A one-dimensional cluster ABCD with contact forces

The real line holds one particle A of mass 4, one particle B of mass 4, one particle C of mass 2 and one particle D of mass 1. H = Σpᵢ²/2mᵢ + Σgᵢⱼδ(xᵢ − xⱼ) over six pairs (ħ = 1), where g(AB) = −4, g(AC) = 1, g(AD) = 0, g(BC) = −2, g(BD) = −4 and g(CD) = −1. Is ABCD stable, and where is the bottom E of its spectrum?

Decimal bounds, including those on the margin of stability, are rounded outwards (lower ones down, upper ones up). Percentages come from the printed bounds.

A pair of reduced mass μ has the cusp exp(−κ|x|), with κ = −μg: κ(AB) = 4 × 2 = 8, κ(AC) = −1 × 4/3 = −4/3, κ(AD) = 0 × 4/5 = 0, κ(BC) = 2 × 4/3 = 8/3, κ(BD) = 4 × 4/5 = 16/5 and κ(CD) = 1 × 2/3 = 2/3. So AB is bound at −½ × 8 × 4 = −16, BC is bound at −½ × 8/3 × 2 = −8/3, BD is bound at −½ × 16/5 × 4 = −32/5 and CD is bound at −½ × 2/3 × 1 = −1/3.

Hall–Post: the internal kinetic energy is the sum of the pairs' relative ones with weights (mᵢ + mⱼ)/11, and each weight divides that pair's energy. Dropping the AC repulsion leaves E ≥ −16/(8/11) − (8/3)/(6/11) − (32/5)/(5/11) − (1/3)/(3/11) = −9493/225 ≥ −42.1912.

Barta: E is at least the least Hψ/ψ of any positive ψ. The product ψ of the six cusps cancels every δ, and decays in each gap at the rate a = Σκ of the pairs spanning it. With vᵢ = −∂ᵢ ln ψ/mᵢ, the twelve orderings up to reflection have
ordering | a | v | Hψ/ψ = −Σ½mv² | probability, rounded to sum to 1
ABCD | 20/3, 68/15, 58/15 | −5/3, 8/15, 1/3, 58/15 | −617/45 | 0.1093
ABDC | 20/3, 68/15, 2 | −5/3, 8/15, 38/15, 1 | −31/3 | 0.2112
ACBD | 20/3, 34/3, 58/15 | −5/3, −7/3, 28/15, 58/15 | −229/9 | 0.0437
ACDB | 20/3, 34/3, 208/15 | −5/3, −7/3, −38/15, 52/15 | −1721/45 | 0.0122
ADBC | 20/3, 158/15, 2 | −5/3, −58/15, 32/15, 1 | −347/15 | 0.0909
ADCB | 20/3, 158/15, 208/15 | −5/3, −58/15, −5/3, 52/15 | −1793/45 | 0.0131
BACD | 208/15, 68/15, 58/15 | −52/15, 7/3, 1/3, 58/15 | −1913/45 | 0.0525
BADC | 208/15, 68/15, 2 | −52/15, 7/3, 38/15, 1 | −587/15 | 0.1015
BCAD | 208/15, 158/15, 58/15 | −52/15, 5/3, 5/3, 58/15 | −1793/45 | 0.0226
BDAC | 208/15, 34/3, 2 | −52/15, 38/15, 7/3, 1 | −587/15 | 0.0406
CABD | 2, 34/3, 58/15 | −1, −7/3, 28/15, 58/15 | −79/3 | 0.1457
CBAD | 2, 158/15, 58/15 | −1, −32/15, 5/3, 58/15 | −347/15 | 0.1567
The least value, in BACD, proves E ≥ −1913/45 ≥ −42.5112. The probabilities go as 1/Πa, and averaging with their unrounded values gives E ≤ −42913/1785 ≤ −24.0408.

The v need not be a gradient. Squaring ∂ᵢ + mᵢvᵢ proves E ≥ −max Σ½mv² whenever the separation speeds of two neighbours, before and after their exchange, add up to at least −2g: 8 for AB, −2 for AC, 0 for AD, 4 for BC, 8 for BD and 2 for CD. The optimum rounds to this, with v reversed and negated in mirror images.
ordering | v | Σ½mv²
ABCD | −2.57, 0.98, 1, 4.41 | 25.85465
ABDC | −2.71, 0.89, 3.37, 1.96 | 25.79245
ACBD | −1.53, −2.39, 1.59, 4.57 | 25.89255
ACDB | −1.13, −2.23, −2.21, 2.81 | 25.76095
ADBC | −2.02, −3.58, 1.94, 1.95 | 25.8987
ADCB | −1.39, −3.18, −1.2, 2.79 | 25.9286
BACD | −2.69, 1.76, 0.26, 3.19 | 25.82305
BADC | −2.85, 1.55, 2.36, 1.43 | 25.8797
BCAD | −2.79, 1.7, 1.2, 2.99 | 25.80825
BDAC | −2.81, 2.56, 1.75, 0.85 | 25.9165
CABD | −1.07, −2.21, 1.68, 4.31 | 25.84595
CBAD | −1.61, −2.1, 2.01, 3.57 | 25.86475
In CABD, for instance, CA has −1.14 − 0.86 = −2 with ACBD, AB has 3.89 + 4.11 = 8 with CBAD and BD has 2.63 + 5.37 = 8 with CADB. Hence E ≥ −25.9286.

For an upper bound, let the rate in a gap depend freely on the two groups that it separates: a = 8.5 for A–BCD, 12.5 for B–ACD, 2.7 for C–ABD, 4 for D–ABC, 5.5 for AB–CD, 11 for AC–BD and 11.3 for AD–BC.
ordering | probability, rounded to sum to 1 | v | Σ½mv² | contacts Σga
ABCD | 0.1037 | −2.125, 0.75, 0.75, 4 | 18.72 | −34 − 11 − 4 = −49
ABDC | 0.1536 | −2.125, 0.75, 2.8, 1.35 | 15.90 | −34 − 22 − 2.7 = −58.7
ACBD | 0.0518 | −2.125, −1.25, 1.75, 4 | 24.72 | 8.5 − 22 − 16 = −29.5
ACDB | 0.0166 | −2.125, −1.25, −1.5, 3.125 | 31.25 | 8.5 − 11 − 50 = −52.5
ADBC | 0.0748 | −2.125, −2.8, 2.15, 1.35 | 24.02 | −45.2 − 5.4 = −50.6
ADCB | 0.0161 | −2.125, −2.8, −0.6, 3.125 | 32.84 | −11.3 − 25 = −36.3
BACD | 0.0705 | −3.125, 1.75, 0.75, 4 | 34.22 | −50 + 5.5 − 4 = −48.5
BADC | 0.1044 | −3.125, 1.75, 2.8, 1.35 | 31.40 | −50 − 2.7 = −52.7
BCAD | 0.0343 | −3.125, 0.6, 1.825, 4 | 34.55 | −25 + 11.3 = −13.7
BDAC | 0.0522 | −3.125, 1.5, 2.075, 1.35 | 31.09 | −50 + 2.7 = −47.3
CABD | 0.1632 | −1.35, −2.075, 1.75, 4 | 24.56 | 2.7 − 44 − 16 = −57.3
CBAD | 0.1588 | −1.35, −2.15, 1.825, 4 | 25.73 | −5.4 − 45.2 = −50.6
The unrounded entries give E ≤ −25.0102, and sums of 3, 8 and 24 such functions give −25.0781, −25.2605 and −25.3281 (1.1 s).

Against E ≤ −25.3281, relative gaps are 67% for Hall–Post, 68% for Barta and 2.1% for the unrounded v, whose bound is −25.8542 (80 ms). Dropping the AC repulsion lowers that to −27.892. Uncertified, the optimum's multipliers (and the trial state) give probability 0.163 (0.167) to CABD, 0.154 (0.160) to CBAD and 0.109 (0.135) to ABDC, the trial state's three likeliest orderings, while ⟨δ⟩ is 7.96 (7.97) for AB, 1.60 (1.84) for AC, 2.45 (2.59) for AD, 2.77 (2.56) for BC, 3.52 (3.43) for BD and 1.87 (1.80) for CD.

The same bound on the fragments gives thresholds of at least −22.8860 for C + ABD, at least −17.3958 for D + ABC, −49/3 for AB + CD, at least −10.9611 for A + BCD, −32/5 for AC + BD, −8/3 for AD + BC and at least −0.3334 for B + ACD. So ABCD is stable, by at least 2.4421, or about 9.6% of |E|.